Is there a complete gap above band 1 of a hexagonal lattice with plane group p3?

An atom in the infinite continuum has H = −∇² + V with

V = 0.8 [cos x + cos y + cos(x − y)] − 0.8 [sin x − sin y − sin(x − y)] + 0.3 [cos(2x − y) + cos(x − 2y) + cos(x + y)] + 0.4 [sin(2x − y) − sin(x − 2y) − sin(x + y)].

The coordinates are the phases bᵢ·r of the cell's reciprocal basis, so ∇² = ∂x² + ∂x∂y + ∂y², with energies in units of ħ²b₁²/2m. Reciprocal vectors G = (h, j) have integer entries, and |G|² = h² + hj + j². Bound Δ = min E₂(k) − max E₁(k), over the whole Brillouin zone of the primitive cell.

Bounds are rounded outwards (lower ones down, upper ones up), and squared distances are rounded up. Percentages and bounds on Δ come from the printed numbers, unless marked “before rounding” or “by slope”.

Term by term V ≥ −(0.8×3 + 0.8×3 + 0.3×3 + 0.4×3) = −6.9, and subdividing the cell proves V ≥ v = −2.39. Treated as separate oscillators (uncertified), the wells give Δ ≈ 0.70.

well at (in units of π) | per primitive cell | V | curvatures κ | quanta √(2κ) | lowest level
(0.35, 1.03) | 3 | −2.39 | 0.371, 2.16 | 0.861, 2.08 | −0.92
(2/3, 4/3) | 1 | −2.38 | 0.289, 0.289 | 0.760, 0.760 | −1.62

Symmetry and time reversal leave 1/6 of the zone, a triangle with corners Γ = (0, 0), K′ = (2/3, −1/3) and K = (1/3, 1/3), where |k|² ≤ 1/3. Plane waves up to a cutoff give upper bounds. On the rest H(k) ≥ d(G) = (|G| − |k|max)² − 2.39. If every d exceeds −0.1, subtracting Σ V|G⟩⟨G|V/(d + 0.1) over them (Schur) gives a lower matrix, whose levels below −0.1 are lower bounds at every k. Where a coarse search puts the edges, the two matrices give:

G² up to | waves | least d | E₁ at K′ | E₂ at M = (1/2, 0)
3 | 13 | (√4 − 0.577)² − 2.39 ≈ −0.4 | ≤ −1.25, no lower bound | ≤ −0.09, no lower bound
4 | 19 | (√7 − 0.577)² − 2.39 ≈ 1.9 | [−1.362, −1.319] | [−0.38, −0.26]
13 | 55 | (√16 − 0.577)² − 2.39 ≈ 9.3 | [−1.33293, −1.33289] | [−0.30262, −0.30248]

With 55 waves, the symmetry points and corners show that Δ ≤ −0.3 + 1.34 = 1.04:

k | levels for V = 0 | E₁ | E₂
Γ | 0, 1 (×6) | [−1.35, −1.34] | [−0.24, −0.23]
M = (1/2, 0) | 1/4 (×2) | [−1.34, −1.33] | [−0.31, −0.30]
K′ | 1/3 (×3) | [−1.34, −1.33] | [−0.30, −0.29]

In between, use that H(k) − |k|² is affine in k. Cut the domain into six cells and freeze the lowest state of each centre. Its energy is at least E₁ and convex in k, so the corners prove E₁ ≤ −1.30:

corners | top Ritz value there
Γ, (1/3, −1/6), (1/6, 1/6) | −1.31, −1.31, −1.31
(1/6, 1/6), (1/3, −1/6), (1/3, 1/12) | −1.32, −1.30, −1.32
(1/6, 1/6), (1/3, 1/12), K | −1.32, −1.32, −1.30
(1/3, −1/6), (1/2, 0), (1/3, 1/12) | −1.30, −1.31, −1.32
(1/3, −1/6), K′, (1/2, 0) | −1.30, −1.30, −1.30
(1/3, 1/12), (1/2, 0), K | −1.32, −1.31, −1.30

For E₂, cut the domain afresh, and in each cell add to the lower matrix a large multiple of the projector on the centre's lowest state. That has rank one, so the least eigenvalue μ is still at most E₂. For any point c, μ − |k − c|² is concave in k, so its least value at the corners bounds the whole cell. With rounded entries this gives E₂ ≥ −0.35:

corners | μ there | c | squared distance to c | least difference
Γ, (1/3, −1/6), (1/6, 1/6) | −0.27, −0.30, −0.30 | (0.23, 0) | 0.06, 0.03, 0.03 | −0.33
(1/6, 1/6), (1/3, −1/6), (1/3, 1/12) | −0.28, −0.29, −0.31 | (0.33, 0) | 0.03, 0.03, 0.01 | −0.32
(1/6, 1/6), (1/3, 1/12), K | −0.30, −0.30, −0.32 | (0.27, 0.27) | 0.04, 0.03, 0.02 | −0.34
(1/3, −1/6), (1/2, 0), (1/3, 1/12) | −0.29, −0.32, −0.30 | (0.45, −0.05) | 0.05, 0.01, 0.02 | −0.34
(1/3, −1/6), K′, (1/2, 0) | −0.31, −0.32, −0.32 | (0.52, −0.17) | 0.04, 0.03, 0.03 | −0.35
(1/3, 1/12), (1/2, 0), K | −0.31, −0.31, −0.32 | (0.41, 0.19) | 0.03, 0.03, 0.02 | −0.34

Conversely, E₁ ≥ −1.33293 at K′ and E₂ ≤ −0.30248 at M = (1/2, 0), so Δ ≤ 1.03045. The slack is the distance to that, as a share of its size. Now bisect the worst cell repeatedly, each half keeping its parent's bound if that is better. Here the corner values and distances aren't rounded. For comparison, the last column uses only that √(E + 2.39) has slope at most 1 in k, with at least as many cells.

cells | max E₁ ≤ | min E₂ ≥ | Δ ≥ | slack | time | Δ ≥, by slope
1 + 1 | −1.22 | −0.48 | 0.74 | 28% | 10 ms | −0.61
6 + 6 | −1.301 | −0.339 | 0.962 | 6.6% | 75 ms | 0.17
24 + 24 | −1.325 | −0.308 | 1.017 | 1.3% | 0.3 s | 0.60
100 + 100 | −1.3315 | −0.3027 | 1.0288 | 0.16% | 1.4 s | 0.81
400 + 100 | −1.33287 | −0.30263 | 1.03024 | 0.020% | 2.9 s | 0.92

So 1.03024 ≤ Δ ≤ 1.03045, and the gap is complete. Before rounding, the cutoff's uncertainty in the two levels behind the upper bound makes up 88% of this interval. The cells that could still hold the edges are too spread out to locate them. The oscillator estimate is about 0.68 times the gap.

The same proof at other depths gives:

V scaled by | max E₁ | min E₂ | Δ
0.25 | [0.00, 0.01] | [0.31, 0.32] | [0.30, 0.32]
0.5 | [−0.41, −0.40] | [0.22, 0.23] | [0.62, 0.64]
0.75 | [−0.86, −0.85] | [0.00, 0.01] | [0.85, 0.87]
1 | [−1.33293, −1.33287] | [−0.30263, −0.30248] | [1.03024, 1.03045]